The saturation field of the periodic Anderson model on the strained honeycomb lattice

Spin-½ electrons move on an infinite two-dimensional lattice with sites A and B in each cell. Each site i also has a second orbital, labelled i′. Each cell's bonds, with the far end's cell offset in brackets, are of two types:
  α (zigzag chains): B–A(1,0), B–A(0,1), with t = 1
  β (between chains): A–B, with t = 1.4
Each site has three bonds.

  H = −Σ_bonds t T_ij + Σ_sites [U₂ d_i′ + ε′ n_i′ − v T_ii′],

with T_ij = Σ_σ (c†_iσ c_jσ + h.c.), n_i = n_i↑ + n_i↓ and d_i = n_i↑ n_i↓. Here U₂ = 8, ε′ = −2 and v = 1.5. There are n = 2 electrons per site, or 4 per cell. A field adds −ω times the total Sᶻ. What is the least ω = ω_c at which the state with all spins up is a ground state?

Bounds are rounded outwards (lower ones down, upper ones up), and Lanczos's values of Δ up. Percentages come from the printed bounds.

A lower bound on ω_c. The polarized state cannot hop, and is an eigenstate of H with energy −2 per site. If one flipped spin changes H by Δ, a dilute gas of them wins for ω < −Δ. Apply S⁻_A − S⁻_B, summed over the cells R with phase exp(ik·R) at k = (0, 0). Lanczos's recursion from this state has the diagonal elements 0, 100/113, ≈2.4061, ≈1.6466, ≈2.2035 and squared couplings 20.34, ≈20.263, ≈22.805, ≈26.414. Numbers marked ≈ are rounded from exact fractions, which the later steps use. Two vectors give Δ = 50/113 − √(2500/12769 + 20.34) ≤ −4.0891, and further ones −5.4382, −6.0968 and −6.5843.
A larger basis has every configuration, up to translation, that H reaches in a few steps from a flip within one site. With 134 of them, the lowest Δ is about −6.525 at k = (0, 0), −6.188 at (0, π/2), −5.408 at (0, π), −5.037 at (2π/3, −2π/3), −5.808 at (2π/3, 2π/3), −5.432 at (π, π/2) and −5.040 at (π, π). At k = (0, 0) the proved bounds are:
steps | configurations | ω_c is at least
1 | 26 | 4.7701
2 | 68 | 5.8066
3 | 134 | 6.5254
4 | 224 | 6.8079
6 | 476 | 7.1065
8 | 824 | 7.2312
The flip can also fall apart. A hole at k = (0, 0) changes H by at most −3.7886, and a distant down electron at k = (0, 0) by at most −3.6335, so ω_c ≥ 7.4221, which is better.

An upper bound. Spread the terms of one cell of H − ωSᶻ − μ Σ (n_i + n_i′) over equivalent places in a cluster operator h, or in several (I, II, …). The whole is then a positive sum of symmetric copies of these, so if all spins up is lowest in each, it is an exact ground state. The table has the least ω for which this was proved, with each type of term's total shared equally and with the shares optimized. In equal sharing, each of several clusters counts once for every symmetric copy that it has per cell. All sites are equivalent. Sites are named by position, so B10 is site B of cell (1,0).
row | sites | bonds | equal weights | optimized | excess over 7.4221 | seconds
(a) | A00 B00; B00 A01 | 1β; 1α | 8.968 | 7.435 | 0.17% | 0.2
(b) | A00 B00 A01 | 1α 1β | 7.933 | 7.431 | 0.12% | 0.5
(c) | A00 B00 A01 B01 | 1α 2β | 9.432 | 7.429 | 0.093% | 15
(d) | A00 B00 A01 A10 | 2α 1β | 8.542 | 7.429 | 0.093% | 15

Row (a), with sites numbered from 1 as listed, has bonds β 12 in I and α 12 in II. At ω = 7.44 and μ = 0.078, take
  h on I = −0.993(T_11′ + T_22′)/2 − 1.4 T_12 + 5.303(d_1′ + d_2′)/2 − 1.376(n_1′ + n_2′)/2 − 0.049(n_1 + n_2)/2 − 6.024(Sᶻ_1 + Sᶻ_2)/2 − 4.916(Sᶻ_1′ + Sᶻ_2′)/2.
  h on II = −2.007(T_11′ + T_22′)/2 − 2 T_12 + 10.697(d_1′ + d_2′)/2 − 2.78(n_1′ + n_2′)/2 − 0.107(n_1 + n_2)/2 − 8.856(Sᶻ_1 + Sᶻ_2)/2 − 9.964(Sᶻ_1′ + Sᶻ_2′)/2.
All spins up has −6.895 and −12.297. With Sᶻ lower by ½, 1, 3/2, … the lowest levels exceed that by about 0.002, 0.002, 1.61, 2.44, 4.05, 4.96, 7.94, 10.94 on I; 0.004, 0.003, 2.92, 4.82, 7.92, 9.91, 14.36, 18.82 on II. So ω_c ≤ 7.44. The table's 7.435 has a separate certificate, not shown, with less rounded coefficients.

Rows (c) and (d) tie for best, and equal weights reach only 7.933. Result: 7.4221 ≤ ω_c ≤ 7.429. So no larger complex can lie more than 0.0069 per flip below the best of the trial states. The upper bound comes from row (c), by a separate certificate that is not shown.